Stability against breakup of charges (−2, +3, +2, −3) of masses (10, 1, 1, 1)

Four point charges move in continuous three-dimensional space, with H = Σ pᵢ²/2mᵢ + Σᵢ<ⱼ qᵢqⱼ/rᵢⱼ and ħ = 1. Particles 1 to 4 have charges −2, +3, +2, −3 and masses 10, 1, 1, 1. E is the bottom of the spectrum, at zero total momentum. Labels such as 12 name groups of particles. Is there a bound state, and by how much?

All bounds are rounded outwards (lower ones down, upper ones up), with T and the required −V rounded up. Percentages come from the printed numbers and, except the first trial function's, are rounded down.

By the HVZ theorem the continuum starts at the lowest breakup into two fragments. A trial energy proves binding only against lower bounds on those. A fragment with no attraction counts as 0, and a pair with attraction −g/r and ν = 1/mᵢ + 1/mⱼ has −g²/(2ν). Triples are bounded below by a verified local energy (Barta) or by their pairs. Upper bounds come from Gaussians or from their own breakups. Rounded outwards:
12: g = 6, ν = 1.1, energy [−16.3637, −16.3636]
13: g = 4, ν = 1.1, energy [−7.2728, −7.2727]
24: g = 9, ν = 2, energy −20.25
34: g = 6, ν = 2, energy −9
123: [−16.3908, −16.3636], not shown to be below its pair 12
124: [−22.1149, −22.0525], at least 8.9% below its pair 24
134: [−9.0228, −9.0000], not shown to be below its pair 34
234: [−20.2776, −20.2500], not shown to be below its pair 24

The breakups are:
fragments | their charges | energy
13 + 24 | 0, 0 | [−27.5228, −27.5227]
12 + 34 | +1, −1 | [−25.3637, −25.3636]
124 + 3 | −2, +2 | [−22.1149, −22.0525]
234 + 1 | +2, −2 | [−20.2776, −20.2500]
123 + 4 | +3, −3 | [−16.3908, −16.3636]
134 + 2 | −3, +3 | [−9.0228, −9.0000]
14 + 23 | −5, +5 | 0
The lowest is 13 + 24.

A first trial function is exp(−Σ aᵢⱼrᵢⱼ²), with a₁₂ = 0.057, a₁₃ = 3.7, a₂₄ = 5.7, a₃₄ = 0.017 and the rest zero. Its kinetic energy is (3/2)Σaν ≈ (3/2)(0.057 × 1.1 + 3.7 × 1.1 + 5.7 × 2 + 0.017 × 2) ≈ 23.35. Each ⟨1/r⟩ is √(8/(πΩ)), where Ω is the pair's resistance in a network of conductances aᵢⱼ: Ω₁₂ = 13.54, Ω₁₃ = 0.2693, Ω₁₄ = 13.63, Ω₂₃ = 13.68, Ω₂₄ = 0.1750, Ω₃₄ = 13.78. The potential energy is −6 × 0.4337 − 4 × 3.075 + 6 × 0.4322 + 6 × 0.4314 − 9 × 3.815 − 6 × 0.4299 ≈ −46.64. The total, about −23.29, is 15% short of −27.5228.

Sums of such Gaussians, with every aᵢⱼ locally optimized as a random search adds terms, under a growing cap on their widths, give in ball arithmetic the upper bounds U. Margins are relative, and rounded down.
Gaussians | U | margin below −27.5228 | seconds
1 | −23.34 | −15.2% | 0.05
3 | −26.64 | −3.21% | 0.2
8 | −27.43 | −0.338% | 0.5
20 | −27.5145 | −0.0302% | 1.4
60 | −28.7521 | 4.46% | 3.3
200 | −28.7782 | 4.56% | 12

U first passes −27.5228 with 60 Gaussians. The system is bound, by at least 1.25. A separate splitting of H into triples gives E ≥ −32.090, so the binding energy is at most 4.57.

In the last trial state (⟨1/r⟩ is rounded so as to raise the energy, and ⟨r⟩ is uncertified):
pairs | qᵢqⱼ | ⟨1/r⟩ | ⟨r⟩ | ⟨r⟩ of the pair alone
12 | −6 | 4.0542 | 0.414 | 0.275
13 | −4 | 2.7942 | 0.533 | 0.413
14 | +6 | 2.2384 | 0.573 | –
23 | +6 | 1.9178 | 0.678 | –
24 | −9 | 3.6021 | 0.437 | 0.333
34 | −6 | 2.4284 | 0.613 | 0.500
Its potential energy is thus V ≤ −57.554, and its kinetic energy is found to be T ≤ 12.335/m₁ + 13.728/m₂ + 5.2708/m₃ + 8.5461/m₄. For other masses the same state, best dilated, gives E ≤ −V²/(4T). That proves binding if it's below each breakup whose fragments don't have opposite charges, since a 1/r tail binds any that do. For example:
change | T | E ≤ | those breakups ≥ | verdict
m₁ × 0.8 | 29.087 | −28.470 | −27.362 (13 + 24) | bound
m₁ × 1.25 | 28.532 | −29.024 | −27.658 (13 + 24) | bound
m₂ × 0.8 | 32.211 | −25.709 | −25.273 (13 + 24) | bound
m₂ × 1.25 | 26.033 | −31.810 | −29.773 (13 + 24) | bound
m₃ × 0.8 | 30.097 | −27.514 | −26.176 (13 + 24) | bound
m₃ × 1.25 | 27.725 | −29.868 | −29.139 (13 + 24) | bound
m₄ × 0.8 | 30.915 | −26.786 | −25.273 (13 + 24) | bound
m₄ × 1.25 | 27.070 | −30.591 | −29.773 (13 + 24) | bound
At the original masses it's enough that −V ≥ 56.288 > √(4 × 28.779 × 27.5228). The repulsions add up to at most 24.94 and can only raise thresholds, so they could all be 5.0% stronger.

Suppose that only one level of the trial state's symmetry lay below ρ = −27.5228, which isn't proved. With the state's variance of 34.5 and ρ − U ≥ 1.25, Temple's inequality would give E ≥ −28.7782 − 34.5/1.25 ≥ −56.4, no better than −32.090. A further calculation, which weights the residual by the inverse kinetic energy (Lehmann and Goerisch), would give −28.8393. Without the hypothesis, this shows only that some level lies between that value and ρ.